Casimir inequalities for a spin-(1, ½, 1, 1, 1) Heisenberg strip with five sites and two triangles per cell

Each cell n ∈ ℤ has spins aₙ, bₙ, cₙ, dₙ and fₙ of lengths 1, ½, 1, 1 and 1 (ħ = 1), and

H = Σₙ [aₙ·bₙ + bₙ·cₙ + aₙ·cₙ + bₙ·dₙ + bₙ·fₙ + cₙ·aₙ₊₁ + dₙ·fₙ].

Bound the ground-state energy per cell, e, in exact rationals by adding angular momenta.

Bounds and percentage ranges are rounded outwards (lower ends down, upper ends up), but a fraction's decimal after ≈ is rounded to the nearest. The gap and percentages come from the printed bounds.

Averaged over n, let x = ⟨aₙ·bₙ + bₙ·cₙ⟩/2, y = ⟨aₙ·cₙ⟩, z = ⟨bₙ·dₙ + bₙ·fₙ⟩/2, u = ⟨cₙ·aₙ₊₁⟩ and v = ⟨dₙ·fₙ⟩, so that e = 2x + y + 2z + u + v. A block here is two groups of spins, with one coupling inside each and one between them. The pairs in a group of total length A add up to [A(A + 1) − Σs(s + 1)]/2, and groups of lengths A ≥ B have a scalar product in [−B(A + 1), AB]. A block's lowest level, averaged over its images under the lattice's symmetries, is a linear inequality on the means, and a linear program combines these.

Single bonds give x ≥ −1, y ≥ −2, z ≥ −1, u ≥ −2 and v ≥ −2, so e ≥ −2 − 2 − 2 − 2 − 2 = −10.

Blocks of three spins:
- (a₁ + b₁ + c₁)² ≥ 3/4 (spin ½ or more) puts its three pairs' sum at or above (3/4 − 2×2 − 3/4)/2, so 2x + y ≥ −2 (the last optimum had −4).
- (b₁ + d₁ + f₁)² ≥ 3/4 (spin ½ or more) puts its three pairs' sum at or above (3/4 − 3/4 − 2×2)/2, so 2z + v ≥ −2 (was −4).
Then e = (2x + y) + (2z + v) + u ≥ −2 − 2 − 2 = −6. An optimal point is x = −1/2, y = −1, z = −1/2, u = −2, v = −1. Such blocks of four, five or six gain nothing in x, y, z, u and v alone.

Bring in the uncoupled p = ⟨bₙ·aₙ₊₁ + cₙ·bₙ₊₁⟩/2 and q = ⟨aₙ·aₙ₊₁ + cₙ·cₙ₊₁⟩/2, which must cancel in the end:
- With a₁ + b₁ + a₂ of length ½, 3/2 or 5/2, 5 c₁·(a₁ + b₁ + a₂) + 2 (a₁·b₁ + a₁·a₂ + b₁·a₂) is at least −5 − 4 = −9, −25/2 − 1 = −27/2 or −35/2 + 4 = −27/2, so 7x + 5y + 5u + 2p + 2q ≥ −27/2.
- With a₁ + a₂ and b₁ + c₁ of lengths (0, ½), (0, 3/2), (1, ½), (1, 3/2), (2, ½) or (2, 3/2), 4 (a₁ + a₂)·(b₁ + c₁) + a₁·a₂ + 8 b₁·c₁ is at least −10, 2, −13, −7, −13 or −13, so 12x + 4y + 4u + 4p + q ≥ −13.
- With a₁ + b₁ of length ½ or 3/2, −3 a₂·(a₁ + b₁) + 2 a₁·b₁ is at least −3/2 − 2 = −7/2 or −9/2 + 1 = −7/2, so 2x − 3p − 3q ≥ −7/2.
- b₁·a₂ ≤ ½×1, so p ≤ 1/2.
Then e = (7/45)(7x + 5y + 5u + 2p + 2q) + (1/18)(12x + 4y + 4u + 4p + q) + (11/90)(2x − 3p − 3q) + (2z + v) − (1/6)p ≥ −21/10 − 13/18 − 77/180 − 2 − 1/12 = −16/3 ≈ −5.3333. An optimal point is x = −1/2, y = −1/3, z = −1/2, u = −2, v = −1, p = 1/2, q = 1/3.

All two-group blocks of up to six among seven consecutive spins (ordered a₁, b₁, c₁, d₁, f₁, a₂, …), with 16 unknowns, stay at −16/3. The uncoupled p and q were picked with hindsight, by trying subsets of the means in this program's certificate.

From above, take products of blocks in which two groups at full length are coupled to their least total spin. The projection theorem gives the moments, and a bond between blocks has their product. Periods of 1 and 2 cells were searched.
- Single spins, repeated every cell: point a₁, d₁ up and b₁, c₁, f₁ down. Then x = (−1/2 + 1/2)/2 = 0, y = −1, z = (−1/2 + 1/2)/2 = 0, u = −1 and v = −1, so e ≤ −3.
- Pairs, repeated every two cells: couple a₁ with b₁ to total spin ½, pointing up, so that ⟨a₁·b₁⟩ = −1, ⟨aᶻ₁⟩ = 2/3 and ⟨bᶻ₁⟩ = −1/6; likewise c₂ with b₂, pointing down; couple d₁ with f₁ to a singlet, so that ⟨d₁·f₁⟩ = −2; likewise d₂ with f₂; point a₂ up and c₁ down. Then x = (−2×1 + 2×1/6)/4 = −5/12, y = −2/3, z = 0, u = (−1 − 4/9)/2 = −13/18 and v = −2, so e ≤ −38/9 ≈ −4.2222.
- Up to five spins, repeated every two cells: couple b₁ + a₂ (spin 3/2) with c₁ + b₂ (spin 3/2) to a singlet, so that, for example, ⟨b₁·b₂⟩ = −5/12, ⟨c₁·a₂⟩ = −5/3 and ⟨b₁·c₁⟩ = −5/6; couple d₁ with f₁ to a singlet, so that ⟨d₁·f₁⟩ = −2; likewise c₂ with a₃; likewise d₂ with f₂. Then x = (2×0 − 2×5/6)/4 = −5/12, y = 0, z = 0, u = (−5/3 − 2)/2 = −11/6 and v = −2, so e ≤ −14/3 ≈ −4.6667.

Numerically, locally translation-invariant density matrices on 8 spins certify e ≥ −5.240 (2 s for the best cluster tried), and a matrix-product state of bond dimension 32 certifies e ≤ −5.041 (4 s). The gap between the rational bounds −16/3 and −14/3 is 2/3, about 13% of |e| ≈ 5.041. By the numerical bounds, the rational lower bound's own error is 14 to 44% of that gap.

The matrix-product state has x = −0.27658, y = −1.12952, z = −0.00001, u = −1.35935, v = −1.99995, p = 0.18354 and q = 0.58318 (uncertified). Its excess over −16/3, which includes its own error, is the sum of each inequality's slack times its multiplier:

inequality | slack | multiplier | product
7x + 5y + 5u + 2p + 2q ≥ −27/2 | 0.65303 | 7/45 | 0.1016
12x + 4y + 4u + 4p + q ≥ −13 | 1.04290 | 1/18 | 0.0579
2x − 3p − 3q ≥ −7/2 | 0.64668 | 11/90 | 0.0790
2z + v ≥ −2 | within 0.0001 of 0 | 1 | neglected
p ≤ 1/2 | 0.31646 | 1/6 | 0.0527

These products, from the rounded means, add up to 0.2912.

With coupling J on the v bonds, e = 2x + y + 2z + u + Jv. Keep to coupled pairs. Other blocks then matter too:
- b₁·(d₁ + f₁) ≥ −½×(2 + 1), so z ≥ −3/4.
- With d₁ + f₁ of length 0, 1 or 2, 4 b₁·(d₁ + f₁) + d₁·f₁ is at least 0 − 2 = −2, −4 − 1 = −5 or −6 + 1 = −5, so 8z + v ≥ −5.

J | optimal x, y, z, u, v | e ≥
0 to 1/4 | −1/2, −1, −3/4, −2, 1 | −11/2 + J
1/4 to 1 | −1/2, −1, −1/2, −2, −1 | −5 − J
1 to 4 | −1/2, −1, 0, −2, −2 | −4 − 2J